Six spin-½ electrons on Haldane's sphere at 2l = 14 with Coulomb repulsion, total spin 0

N = 6 spin-½ electrons share the 15 orbitals of one Landau level on a sphere, a finite shell with l = 7. That is one flux quantum below the value 2l = 3 N − 3 of Laughlin's ν = 1/3 state. With n_m the number of pairs of angular momentum 2l − m (spin triplets for odd m, singlets otherwise), and Haldane's pseudopotentials V_m as coefficients,
H = 0.9446 n₀ + 0.4806 n₁ + 0.367 n₂ + 0.3116 n₃ + 0.278 n₄ + 0.2553 n₅ + 0.239 n₆ + 0.2269 n₇ + 0.2176 n₈ + 0.2106 n₉ + 0.2052 n₁₀ + 0.2011 n₁₁ + 0.1983 n₁₂ + 0.1964 n₁₃ + 0.1955 n₁₄.
These are the rounded values for 1/r (in units of e²/εℓ) in the n = 0 Landau level, with r the chord in magnetic lengths ℓ and radius √7. There is no neutralizing background. Bound the lowest energy E with total spin S = 0.

Bounds are rounded outwards (lower ones down, upper ones up), and the certificate's constant down. Gaps come from the printed numbers, and the shares of the excess are rounded to sum to 100%.

The 15 numbers n_m ≥ 0 sum to 15, of which S(S + 1)/2 + 3N(N − 2)/8 = 9 are triplets. Spread evenly over the pair states they give 5.420, the mean energy of all 63,700 states with S = S_z = 0. The best S = 0 vector in 8,207 occupation states (0.8 s) gives E ≤ 4.032. Gaps to the upper bound are given as shares of the 1.388 gained below that mean.

Minimizing ⟨H⟩ over mean n_m, under conditions that every state obeys, bounds E from below. The rank-k density multipole has the square G_k = 6 + 2 Σ R_k(m) n_m ≥ 0, where the 6j symbol in R_k(m) = 15(−1)^m{7 7 14−m; 7 7 k} makes it a polynomial in x = (14 − m)(15 − m)/112 − 1: R₁ = x, R₂ = (336 x² + 3 x − 112)/221. The spin density gives G′_k = 18 + 2 (Σ_triplet − 3 Σ_singlet) R_k n_m ≥ 0.
With G₁ alone, the minimum 3.836 has n₄ = 51/19, n₅ = 9 and n₆ = 63/19, where R₁ ≈ −0.018, −0.196, −0.357 and G₁ = 0.
With G₁ and G₂ alone, the minimum 3.970 has n₃ ≈ 3.17, n₄ = 6, n₅ ≈ 2.89 and n₁₃ ≈ 2.94, where R₂ ≈ −0.456, −0.507, −0.451, 0.946 and G₁ = G₂ = 0.
Each row gives the bound, and the multipole that its minimum violates most (relative to its constant term), both from unrounded n_m.
conditions | E ≥ | gap | worst multipole | time
G_k, k ≤ 1 | 3.836 | 14% | G₂ = −6.9 | 1 ms
G_k, k ≤ 2 | 3.970 | 4.5% | all ≥ 0 | 2 ms
all G_k, G′_k | 3.970 | 4.5% | all ≥ 0 | 9 ms
Onsager's choice, subtracting the potential's own multipole expansion, gives 2.878 (gap 83%).

A rounded certificate for the full linear program subtracts
0.075 G₁ + 0.021 G₂ + 0.002 (triplets − 9)
from H, leaving the constant −0.55800 and pair energies ≥ 0.30169. So E ≥ 15·0.30169 − 0.55800 ≥ 3.967. The best trial state's excess of 0.065 over that sits, by unrounded values, in n₂ (33%), G₂ (26%), n₈ (9%), n₁₀ (7%), n₆ (6%) and n₇ (5%), with the other 14% in smaller terms. The unrounded certificate, which isn't printed, proves the stronger 3.970.

For cubic O, O†O + OO† has no three-body part, so it constrains the n_m too. Its positivity for O = a†a†a† (T1: 37 blocks up to 5×5, 50 ms) leaves the bound as it is. Adding O = a†a†a (T2: 43 blocks up to 15×15, 0.2 s) gives 3.997 (gap 2.5%). In all, 3.997 ≤ E ≤ 4.032, with the lower bound from the run with T2, whose own certificate isn't printed.

The mean n_m for m ≤ 9 at each optimum, and the structure factor from all the unrounded n_m (uncertified):
m | x | spread evenly | linear program | + T1, T2 | best trial
0 | 0.88 | 1.45 | 0 | 0.00 | 8×10⁻⁵
1 | 0.63 | 2.31 | 0 | 0.00 | 0.02
2 | 0.39 | 1.25 | 0 | 0.00 | 1.18
3 | 0.18 | 1.97 | 3.17 | 5.89 | 4.67
4 | −0.02 | 1.05 | 6.00 | 2.25 | 1.37
5 | −0.20 | 1.63 | 2.89 | 1.85 | 2.08
6 | −0.36 | 0.85 | 0 | 1.11 | 0.92
7 | −0.50 | 1.29 | 0 | 0.05 | 0.93
8 | −0.63 | 0.65 | 0 | 0.92 | 0.90
9 | −0.73 | 0.94 | 0 | 0.02 | 0.64
G_k/6 for k = 1, …, 12, linear program: 0, 0, 0.09, 3.10, 0.50, 0.79, 0.09, 1.60, 1.11, 1.07, 1.12, 0.58.
+ T1, T2: 0.00, 0.07, 0.37, 2.08, 1.39, 0.81, 0.51, 0.46, 0.69, 0.74, 0.97, 1.11.
Best trial: 0.00, 0.13, 0.60, 1.54, 1.42, 1.05, 0.76, 0.69, 0.69, 0.77, 0.87, 0.95.

The same conditions, spin by spin:
S | E ≥ | E ≤
0 | 3.997 | 4.032
1 | 3.997 | 4.034
2 | 3.996 | 4.042
3 | 3.999 | 4.084
No spin is excluded for the ground state. A Zeeman term −B S_z forces S = 3 when B > 0.088.